Building the Kantorovich potential of three electrons on 9 sites of a kagome lattice

A finite lattice model has three electrons, at most two per site. Along two unit vectors at 60°, the sites are A (2,0), B (2,1), C (1,2), D (2,2), E (4,2), F (0,3), G (2,3), H (0,4), J (2,4):

   A
    B
   C D   E
  F   G
   H   J

The softened Coulomb pair energy 120/(r + 2) is rounded to w = 40, 32, 30, 26, 24, 22, 21, 20 at squared distances r² = 1, 3, 4, 7, 9, 12, 13, 16. A pair on one site has w = 60. The mean occupations are ρ = A 0.1, B 0.1, C 0.1, D 0.2, E 0.9, F 0.1, G 0.4, H 0.1, J 1. A plan is a mixture of configurations (lists of occupied sites) with these means, and V is the least mean repulsion of any plan. No quantum state with these occupations has less.

The pair energies are
   A  B  C  D  E  F  G  H  J
A 60 40 32 30 22 26 24 22 20
B    60 40 40 26 30 30 26 24
C       60 40 24 40 32 32 26
D          60 30 32 40 30 30
E             60 21 32 22 30
F                60 30 40 26
G                   60 32 40
H                      60 30
J                         60

Given any potential u on the sites, call a configuration's repulsion minus its sum of u its net energy. If c is the lowest of the 156 net energies, averaging gives V ≥ c + Σ u_i ρ_i. Start from the Fermi–Amaldi potential, 2/3 of Σ_j w_ij ρ_j, rounded: u = A 49, B 58, C 59, D 68, E 76, F 55, G 77, H 58, J 81. The lowest is CEJ, with c = 80 − 59 − 76 − 81 = −136, so V ≥ −136 + 221.7 = 85.7.

If every lowest configuration has at most k electrons in a set S, but ρ(S) > k, raising u on S by δ gains δ(ρ(S) − k), until a fuller configuration ties. Each step scans many sets for an S with a large gain. It lists the configurations that are lowest, then one that ties with them soonest and its present net energy.
1. S = G has ρ = 0.4 but gets none from CEJ. EGJ has 1 there, at 102 − 76 − 77 − 81 = −132, so δ = 4. Now u = (49, 58, 59, 68, 76, 55, 81, 58, 81), c = −136, V ≥ 87.3.
2. S = ABCDFGHJ has ρ = 2.1 but gets 2 from CEJ, EGJ. AGJ has 3 there, at 84 − 49 − 81 − 81 = −127, so δ = 9. Now u = (58, 67, 68, 77, 76, 64, 90, 67, 90), c = −154, V ≥ 88.2.
3. S = BDFH has ρ = 0.5 but gets none from AGJ, CEJ, EGJ. BEJ has 1 there, at 80 − 67 − 76 − 90 = −153, so δ = 1. Now u = (58, 68, 68, 78, 76, 65, 90, 68, 90), c = −154, V ≥ 88.7.
4. S = H has ρ = 0.1 but gets none from AGJ, BEJ, BGJ, CEJ, DEJ, EFJ, EGJ. EHJ has 1 there, at 82 − 76 − 68 − 90 = −152, so δ = 2. Now u = (58, 68, 68, 78, 76, 65, 90, 70, 90), c = −154, V ≥ 88.9.

The lowest configurations can now be mixed into ρ, and such a plan attains the bound:
probability | configuration | repulsion | sum of u
0.3 | EGJ | 32 + 30 + 40 = 102 | 256
0.2 | DEJ | 30 + 30 + 30 = 90 | 244
0.1 | AGJ | 24 + 20 + 40 = 84 | 238
0.1 | BEJ | 26 + 24 + 30 = 80 | 234
0.1 | CEJ | 24 + 26 + 30 = 80 | 234
0.1 | EFJ | 21 + 30 + 26 = 77 | 231
0.1 | EHJ | 22 + 30 + 30 = 82 | 236
Hence V = 0.3·102 + 0.2·90 + 0.1·84 + 0.1·80 + 0.1·80 + 0.1·77 + 0.1·82 = 88.9, which is 77.61 below the mean field, ½Σ_ij w_ij ρ_i ρ_j = 166.51. Relative to that 77.61, the gap was 4.1% initially, 2.1% after step 1, 0.90% after step 2 and 0.26% after step 3.

Other starting points would have given:
trial potential | u, rounded | lowest | V ≥ | gap
zero | 0, 0, 0, 0, 0, 0, 0, 0, 0 | AEH | 66 | 30%
the Hartree potential Σ_j w_ij ρ_j | 73, 87, 89, 102, 114, 83, 116, 87, 122 | EGJ | 83.3 | 7.2%
the potential of ρ less the one unit of charge nearest the site (its own first) | 42, 50, 51, 60, 57, 48, 68, 52, 62 | EGH | 85.8 | 4.0%